A ground-state mean from energy bounds: the XY model in a field on a star with three arms

Each site has a spin ½ with Pauli matrices X, Y, Z, and a string is a product of these. Enclose ⟨O⟩ in any ground state, for
  (a) H = −3X₁X₂ − 3X₁X₃ − 3X₁X₄ + Y₁Y₂ + Y₁Y₃ + Y₁Y₄ − Z₁ − 5Z₂ − 5Z₃ − 5Z₄
    O = Z₁ + Z₂ + Z₃ + Z₄
  (b) H = −X₁X₂ − X₁X₃ − X₁X₄ − Y₁Y₂ − Y₁Y₃ − 2Y₁Y₄ − 4X₁ − 4X₂ − 4X₃ − 4X₄
    O = Y₁Y₂ + Y₁Y₃ + Y₁Y₄

Bounds are rounded outwards (lower ones down, upper ones up). Percentages come from the rounded numbers as printed.

(a) For an upper bound, start from the state with Z₁ = Z₂ = Z₃ = Z₄ = 1. With c = cos θ and s = sin θ, U = exp(iθG/2) has U†PU = cP + i·sPG if P anticommutes with G. Apply U in turn for
  G = Y₁X₄, c₁ = 4/5, s₁ = −3/5
  G = X₁Y₃, c₂ = 15/17, s₂ = −8/17
  G = X₁Y₂, c₃ = 15/17, s₃ = −8/17
Only products of the fixed strings have nonzero means in the starting state, so ⟨X₁X₂⟩ = −s₃ = 8/17, ⟨X₁X₃⟩ = −s₂ = 8/17, ⟨X₁X₄⟩ = −s₁ = 3/5, ⟨Y₁Y₂⟩ = c₁c₂s₃ = −96/289, ⟨Y₁Y₃⟩ = c₁s₂c₃ = −96/289, ⟨Y₁Y₄⟩ = s₁c₂c₃ = −135/289, ⟨Z₁⟩ = c₁c₂c₃ = 180/289, ⟨Z₂⟩ = c₃ = 15/17, ⟨Z₃⟩ = c₂ = 15/17, ⟨Z₄⟩ = c₁ = 4/5. This gives ⟨H⟩ = −3·(8/17) − 3·(8/17) − 3·(3/5) − 96/289 − 96/289 − 135/289 − 180/289 − 5·(15/17) − 5·(15/17) − 5·(4/5) ≤ −19.2013.

If K = H + λO has ⟨K⟩ ≥ L in every state, then in a ground state λ⟨O⟩ is at least L minus the trial energy.

For λ = 1, K = −3X₁X₂ − 3X₁X₃ − 3X₁X₄ + Y₁Y₂ + Y₁Y₃ + Y₁Y₄ − 4Z₂ − 4Z₃ − 4Z₄. On any set of mutually anticommuting strings P, Σ⟨P⟩² ≤ 1, because the operator Σ⟨P⟩P has the mean Σ⟨P⟩² and squares to that same number. These inequalities can be added with weights. The weighted sets
  3 × {X₁X₂, Z₂}
  1 × {Y₁Y₂, Z₂}
  3 × {X₁X₃, Z₃}
  1 × {Y₁Y₃, Z₃}
  3 × {X₁X₄, Z₄}
  1 × {Y₁Y₄, Z₄}
add up to 3⟨X₁X₂⟩² + 3⟨X₁X₃⟩² + 3⟨X₁X₄⟩² + ⟨Y₁Y₂⟩² + ⟨Y₁Y₃⟩² + ⟨Y₁Y₄⟩² + 4⟨Z₂⟩² + 4⟨Z₃⟩² + 4⟨Z₄⟩² ≤ 12. By Cauchy–Schwarz, with each squared coupling divided by its coefficient in that sum,
  ⟨K⟩² ≤ 12·(9/3 + 9/3 + 9/3 + 1 + 1 + 1 + 16/4 + 16/4 + 16/4) = 288,
so ⟨O⟩ ≥ (−√288 + 19.2013) ≥ 2.230.

For λ = −3, K = −3X₁X₂ − 3X₁X₃ − 3X₁X₄ + Y₁Y₂ + Y₁Y₃ + Y₁Y₄ − 4Z₁ − 8Z₂ − 8Z₃ − 8Z₄. The weighted sets
  6 × {X₁X₂, Z₂}
  1 × {X₁X₃, Y₁Y₂, Z₁}
  5 × {X₁X₃, Z₃}
  1 × {Y₁Y₃, Z₃}
  1 × {X₁X₄, Y₁Y₂, Z₁}
  1 × {X₁X₄, Y₁Y₃, Z₁}
  4 × {X₁X₄, Z₄}
  2 × {Y₁Y₄, Z₄}
add up to 6⟨X₁X₂⟩² + 6⟨X₁X₃⟩² + 6⟨X₁X₄⟩² + 2⟨Y₁Y₂⟩² + 2⟨Y₁Y₃⟩² + 2⟨Y₁Y₄⟩² + 3⟨Z₁⟩² + 6⟨Z₂⟩² + 6⟨Z₃⟩² + 6⟨Z₄⟩² ≤ 21. By Cauchy–Schwarz,
  ⟨K⟩² ≤ 21·(9/6 + 9/6 + 9/6 + 1/2 + 1/2 + 1/2 + 16/3 + 64/6 + 64/6 + 64/6) = 910,
so ⟨O⟩ ≤ (√910 − 19.2013)/3 ≤ 3.655.

Hence 2.230 ≤ ⟨O⟩ ≤ 3.655, which is 18% of [−4, 4]. Numerically (uncertified) ⟨O⟩ ≈ 3.240.

(b) For an upper bound, take these blocks side by side (unnormalized, with Z = 1 on ↑):
  4|↑↑⟩ + 5|↑↓⟩ + 5|↓↑⟩ + 4|↓↓⟩ on sites 1 and 4, with ⟨X₁⟩ = ⟨X₄⟩ = 40/41, ⟨Y₁⟩ = 0, ⟨X₁X₄⟩ = 1, ⟨Y₁Y₄⟩ = 9/41
  |↑⟩ + |↓⟩ on site 2, with ⟨X₂⟩ = 1, ⟨Y₂⟩ = 0
  |↑⟩ + |↓⟩ on site 3, with ⟨X₃⟩ = 1, ⟨Y₃⟩ = 0
A term's mean is the product of its parts' means in the blocks. This gives ⟨H⟩ = −40/41 − 40/41 − 1 − 2·(9/41) − 4·(40/41) − 4 − 4 − 4·(40/41) = −787/41 ≤ −19.1951.

For λ = 1, K = −X₁X₂ − X₁X₃ − X₁X₄ − Y₁Y₄ − 4X₁ − 4X₂ − 4X₃ − 4X₄. The weighted sets
  4 × {X₂}
  4 × {X₃}
  1 × {X₁X₄}
  1 × {X₁X₂, Y₁Y₄}
  1 × {X₁X₃, Y₁Y₄}
  4 × {Y₁Y₄, X₁}
  4 × {Y₁Y₄, X₄}
add up to ⟨X₁X₂⟩² + ⟨X₁X₃⟩² + ⟨X₁X₄⟩² + 10⟨Y₁Y₄⟩² + 4⟨X₁⟩² + 4⟨X₂⟩² + 4⟨X₃⟩² + 4⟨X₄⟩² ≤ 19. By Cauchy–Schwarz,
  ⟨K⟩² ≤ 19·(1 + 1 + 1 + 1/10 + 16/4 + 16/4 + 16/4 + 16/4) = 3629/10,
so ⟨O⟩ ≥ (−√(3629/10) + 19.1951) ≥ 0.145.

For λ = −1, K = −X₁X₂ − X₁X₃ − X₁X₄ − 2Y₁Y₂ − 2Y₁Y₃ − 3Y₁Y₄ − 4X₁ − 4X₂ − 4X₃ − 4X₄. The weighted sets
  3 × {Y₁Y₂, X₁}
  8 × {Y₁Y₂, X₂}
  1 × {Y₁Y₃, X₁}
  8 × {Y₁Y₃, X₃}
  2 × {X₁X₄, Y₁Y₃}
  2 × {X₁X₂, Y₁Y₄}
  2 × {X₁X₃, Y₁Y₄}
  4 × {Y₁Y₄, X₁}
  8 × {Y₁Y₄, X₄}
add up to 2⟨X₁X₂⟩² + 2⟨X₁X₃⟩² + 2⟨X₁X₄⟩² + 11⟨Y₁Y₂⟩² + 11⟨Y₁Y₃⟩² + 16⟨Y₁Y₄⟩² + 8⟨X₁⟩² + 8⟨X₂⟩² + 8⟨X₃⟩² + 8⟨X₄⟩² ≤ 38. By Cauchy–Schwarz,
  ⟨K⟩² ≤ 38·(1/2 + 1/2 + 1/2 + 4/11 + 4/11 + 9/16 + 16/8 + 16/8 + 16/8 + 16/8) = 36081/88,
so ⟨O⟩ ≤ (√(36081/88) − 19.1951) ≤ 1.054.

Hence 0.145 ≤ ⟨O⟩ ≤ 1.054, which is 15% of [−3, 3]. Numerically ⟨O⟩ ≈ 0.402.